Free energy of the hard-core lattice gas on the dual bow-tie lattice with two types of bond

The infinite dual bow-tie lattice has sites A, B and C in each cell (x,y). With a bare letter meaning cell 0, the bonds of type 1 are the translates of A–B, A–B(1,0), B–C and B–C(−1,0); those of type 2 are the translates of A–C(0,−1). Each site holds n = 0 or 1 particles. The Boltzmann weight has a factor (1 − nᵢnⱼ) for each bond of type 1, (7/8)^(nᵢnⱼ) for each bond of type 2 and 2^nᵢ for each site. Z sums these weights on a box of N sites with free boundaries. Bound p = lim (ln Z)/N, which is −βf per site.

Bounds are rounded outwards (lower ones down, upper ones up). Gaps and percentages come from the printed numbers.

Give the states 0, 1 independent probabilities (4/11, 7/11) on A and C; (1, 0) on B, which breaks no exclusion. By Gibbs–Bogoliubov, p is at least any state's entropy plus its mean log weight, here 0.4370 + 0.1350 ln(7/8) + (14/33) ln 2, so p ≥ 0.7130.

Order the sites by y, then x, then letter, and write the weight as a product of one factor W per site, which depends on that site and on a few earlier ones, its shield. Summing over the last site turns its W into a number R(shield), and so on backwards, so each site multiplies Z by between min R and max R. Moving a positive factor from some sites in one W to their translates in another leaves p unchanged, and can make R more even. Each site is numbered 0, and its shield 1, 2, … is the first k of its list, but always includes those before the semicolon, with which it interacts.
A: C(0,−1); C(−1,0), A(−1,0), C(1,−1), C(2,−1), C(3,−1), C(4,−1), C(−2,0), C(5,−1), C(−3,0)
B: A, C(−1,0), A(−1,0); C(1,−1), C(2,−1), C(3,−1), C(−2,0), C(4,−1), C(−3,0), C(5,−1)
C: B; A, C(1,−1), C(2,−1), C(−1,0), C(3,−1), C(−2,0), C(4,−1), C(−3,0), C(5,−1)
States that break an exclusion within the shield cannot occur, and are left out.

With nothing moved, only the sites that interact with site 0 matter.
A: W = (7/8)^(n₀n₁) · 2^n₀, so R(0) = 1 + 2 = 3, R(1) = 1 + 7/4 = 11/4.
B: W = (1 − n₀n₁)(1 − n₀n₂)(1 − n₀n₃) · 2^n₀, so R(000) = 1 + 2 = 3, and otherwise R = 1.
C: W = (1 − n₀n₁) · 2^n₀, so R(0) = 1 + 2 = 3, R(1) = 1.
Hence 11/4 × 1 × 1 ≤ e^(3p) ≤ 3 × 3 × 3, and 0.337 ≤ p ≤ 1.099.

At k = 1, move factors from 1 of A to 0 of C; 1 of B to 0 of A; 3 of B to 0 of A; 2 of B to 0 of C and 1 of C to 0 of B.
A: W = (7/8)^(n₀n₁) · 2^n₀ · (14/13)^n₁ · (9/11)^(2n₀), so R(0) = 1 + 1.339 = 2.339, R(1) = 1.077 + 1.262 = 2.339.
B: W = (1 − n₀n₁)(1 − n₀n₂)(1 − n₀n₃) · 2^n₀ · (11/9)^(n₁ + n₂ + n₃) · (2/5)^n₀, so R(000) = 1 + 4/5 = 9/5, R(001) = R(010) = R(100) = 11/9, R(011) = R(101) = R(110) = 121/81, R(111) = 1331/729.
C: W = (1 − n₀n₁) · 2^n₀ · (13/14)^n₀ · (9/11)^n₀ · (5/2)^n₁, so R(0) = 1 + 117/77 = 194/77, R(1) = 5/2.
Hence, rounding outwards, 2.338 × 11/9 × 5/2 ≤ e^(3p) ≤ 2.339 × 1331/729 × 194/77, and 0.655 ≤ p ≤ 0.792.

At k = 2, move factors from 1 of A to 0 of C; 2 of A to 0 of C; 1 of B to 0 of A; 3 of B to 0 of A; 2 of B to 0 of C; 1 of C to 0 of B and 1,2 of B to 0,2 of A.
A: W = (7/8)^(n₀n₁) · 2^n₀ · (14/13)^n₁ · (6/7)^n₂ · (3/4)^(2n₀ − n₀n₂), so R(00) = 1 + 9/8 = 17/8, R(01) = 6/7 + 9/7 = 15/7, R(10) = 14/13 + 441/416 = 889/416, R(11) = 12/13 + 63/52 = 111/52.
B: W = (1 − n₀n₁)(1 − n₀n₂)(1 − n₀n₃) · 2^n₀ · (4/3)^(n₁ − n₁n₂ + n₂ + n₃) · (8/21)^n₀, so R(000) = 1 + 16/21 = 37/21, R(011) = R(101) = R(111) = 16/9, and otherwise R = 4/3.
C: With the exclusion already obeyed on 1–2, W = (1 − n₀n₁) · 2^n₀ · (13/14)^n₀ · (7/6)^n₀ · (3/4)^n₀ · (21/8)^n₁, and R = 1 + 13/8 = 21/8 always.
Hence 17/8 × 4/3 × 21/8 ≤ e^(3p) ≤ 15/7 × 16/9 × 21/8, and 0.668 ≤ p ≤ 0.768.

Next, arbitrary moved factors are optimized for each side separately, the lower one by a local search. The upper bound is then the Markov entropy decomposition, which replaces the entropy per site by that of a site given its shield. Gaps are relative to Δ ≈ 0.726, the midpoint of the best bounds.
k | shield states | p ≥ | p ≤ | gap/Δ | time
1 | 12 | 0.713 | 0.787 | 10% | 0.2 s
2 | 15 | 0.713 | 0.748 | 4.8% | 0.2 s
3 | 22 | 0.7253 | 0.7266 | 0.18% | 0.2 s
4 | 44 | 0.72591 | 0.72619 | 0.039% | 0.2 s
6 | 168 | 0.726064 | 0.726080 | 0.0022% | 0.3 s
8 | 672 | 0.7260705 | 0.7260737 | 0.00044% | 0.9 s
10 | 2,688 | 0.72607184 | 0.72607248 | 8.8×10⁻⁵% | 24 s

Adding A(−1,0) for A and C(1,−1) for C at k = 3 divides the gap by 27, while adding C(−1,0) for A and A for C at k = 2 removes 53% of it. The table's lower bounds first beat the product state's at k = 3. The Bethe approximation, 0.7248, lies 0.18% of Δ below the best lower bound. At k = 6, the upper bound is 1.099 with nothing moved, 0.7868 with one-site factors, 0.7432 with pairs, 0.726149 with triples and 0.726080 with four-site factors, as with all factors.

The local distribution that attains the k = 10 upper bound has, uncertified, ⟨nᵢnⱼ⟩ = 0.347 on type 2 and ⟨nᵢ⟩ = 0.413, against 0.405 and 0.424 in the product state. With the weight 2^(nᵢ) changed to w^(nᵢ), the bounds on p are these.
w | product state ≥ | k = 6 ≥ | k = 6 ≤
5/4 | 0.527 | 0.550112 | 0.550128
3/2 | 0.595 | 0.614113 | 0.614131
5/3 | 0.636 | 0.653547 | 0.653566
2 | 0.713 | 0.726064 | 0.726080
5/2 | 0.813 | 0.822107 | 0.822119
3 | 0.899 | 0.9063005 | 0.9063090
5 | 1.164 | 1.1664248 | 1.1664267